Anticommutation bounds for the Γ model on a 14-site fragment of the square lattice

With Pauli matrices X, Y, Z on 14 sites, H is the sum of
YᵢZⱼ + ZᵢYⱼ on i–j = 2–5, 3–6, 8–9, 10–11, 12–13
XᵢZⱼ + ZᵢXⱼ on i–j = 1–2, 5–7, 6–11, 8–12, 9–10, 13–14
XᵢYⱼ + YᵢXⱼ on i–j = 3–4, 7–8, 9–13, 10–14
Bound its lowest eigenvalue E₀.

Bounds, including those on the stars' eigenvalues, are rounded outwards (lower ones down, upper ones up). Percentages come from the printed bounds.

The 30 terms alone give E₀ ≥ −30×1 = −30. If strings P anticommute in pairs, (Σ cP)² = Σ c². Split H into such groups, and add up their minima:
  Y₂Z₅ + X₁Z₂ ≥ −√2
  Z₂Y₅ + Z₁X₂ ≥ −√2
  Y₃Z₆ + X₃Y₄ ≥ −√2
  Z₃Y₆ + Y₃X₄ ≥ −√2
  Y₈Z₉ + Z₈X₁₂ + Y₇X₈ ≥ −√3
  Z₈Y₉ + X₈Z₁₂ + X₇Y₈ ≥ −√3
  Y₁₀Z₁₁ + X₉Z₁₀ + X₁₀Y₁₄ ≥ −√3
  Z₁₀Y₁₁ + Z₉X₁₀ + Y₁₀X₁₄ ≥ −√3
  Y₁₂Z₁₃ + X₁₃Z₁₄ + X₉Y₁₃ ≥ −√3
  Z₁₂Y₁₃ + Z₁₃X₁₄ + Y₉X₁₃ ≥ −√3
  the 4 terms left, one by one, ≥ −4
So E₀ ≥ −4×√2 − 6×√3 − 4×1 ≥ −20.050.

Halving some terms between two groups does better:
  0.5Y₂Z₅ + X₁Z₂ ≥ −√1.25
  0.5Y₂Z₅ + X₅Z₇ ≥ −√1.25
  0.5Z₂Y₅ + Z₁X₂ ≥ −√1.25
  0.5Z₂Y₅ + Z₅X₇ ≥ −√1.25
  0.5Y₃Z₆ + X₆Z₁₁ ≥ −√1.25
  0.5Y₃Z₆ + X₃Y₄ ≥ −√1.25
  0.5Z₃Y₆ + Z₆X₁₁ ≥ −√1.25
  0.5Z₃Y₆ + Y₃X₄ ≥ −√1.25
  Y₈Z₉ + Z₈X₁₂ + Y₇X₈ ≥ −√3
  Z₈Y₉ + X₈Z₁₂ + X₇Y₈ ≥ −√3
  Y₁₀Z₁₁ + X₉Z₁₀ + X₁₀Y₁₄ ≥ −√3
  Z₁₀Y₁₁ + Z₉X₁₀ + Y₁₀X₁₄ ≥ −√3
  Y₁₂Z₁₃ + X₁₃Z₁₄ + X₉Y₁₃ ≥ −√3
  Z₁₂Y₁₃ + Z₁₃X₁₄ + Y₉X₁₃ ≥ −√3
So E₀ ≥ −8×√1.25 − 6×√3 ≥ −19.337.

Or split H into stars, each with half of each of one site's bonds. Their lowest eigenvalues are at least −1 for {1,4}, −1.367 for {2,3,5,6,7,11,12,14} and −1.708 for {8,9,10,13}, so E₀ ≥ −19.768.

From above, take a stabilizer state with X₁Z₂ = Z₁X₂ = X₅Z₇ = Z₅X₇ = X₆Z₁₁ = Z₆X₁₁ = X₈Z₁₂ = Z₈X₁₂ = X₃Y₄ = Y₃X₄ = X₉Y₁₃ = Y₉X₁₃ = X₁₀Y₁₄ = Y₁₀X₁₄ = −1. The other 16 terms average 0, as each anticommutes with one of these (Y₂Z₅ with X₁Z₂, Z₂Y₅ with Z₁X₂, Y₃Z₆ with X₆Z₁₁, Z₃Y₆ with X₆Z₁₁, Y₈Z₉ with X₈Z₁₂, Z₈Y₉ with X₈Z₁₂, Y₁₀Z₁₁ with Z₆X₁₁, Z₁₀Y₁₁ with X₆Z₁₁, …). So E₀ ≤ −14×1 = −14.

A Lanczos vector on 16,384 states certifies E₀ ≤ −17.10763. Relative to that upper bound, the groups are 13% off, the stars 16% and the stabilizer state 18%. A moment bound minimizes ⟨H⟩ requiring only ⟨O†O⟩ ≥ 0, for O in the span of 1 and:
  the 42 single Paulis (819 moments after symmetry, 0.2 s): no gain over −30
  the 30 terms, knowing only which anticommute (Lovász): E₀ ≥ −19.288, 13% off
  the terms, with their true products (405 moments): E₀ ≥ −19.288, 13% off

Uncertified means of each type of term:
term | Lovász | last relaxation | a ground state
YZ | −0.541 | −0.541 | −0.444
ZY | −0.541 | −0.541 | −0.327
XZ | −0.731 | −0.731 | −0.691
ZX | −0.731 | −0.731 | −0.723
XY | −0.638 | −0.638 | −0.588
YX | −0.638 | −0.638 | −0.605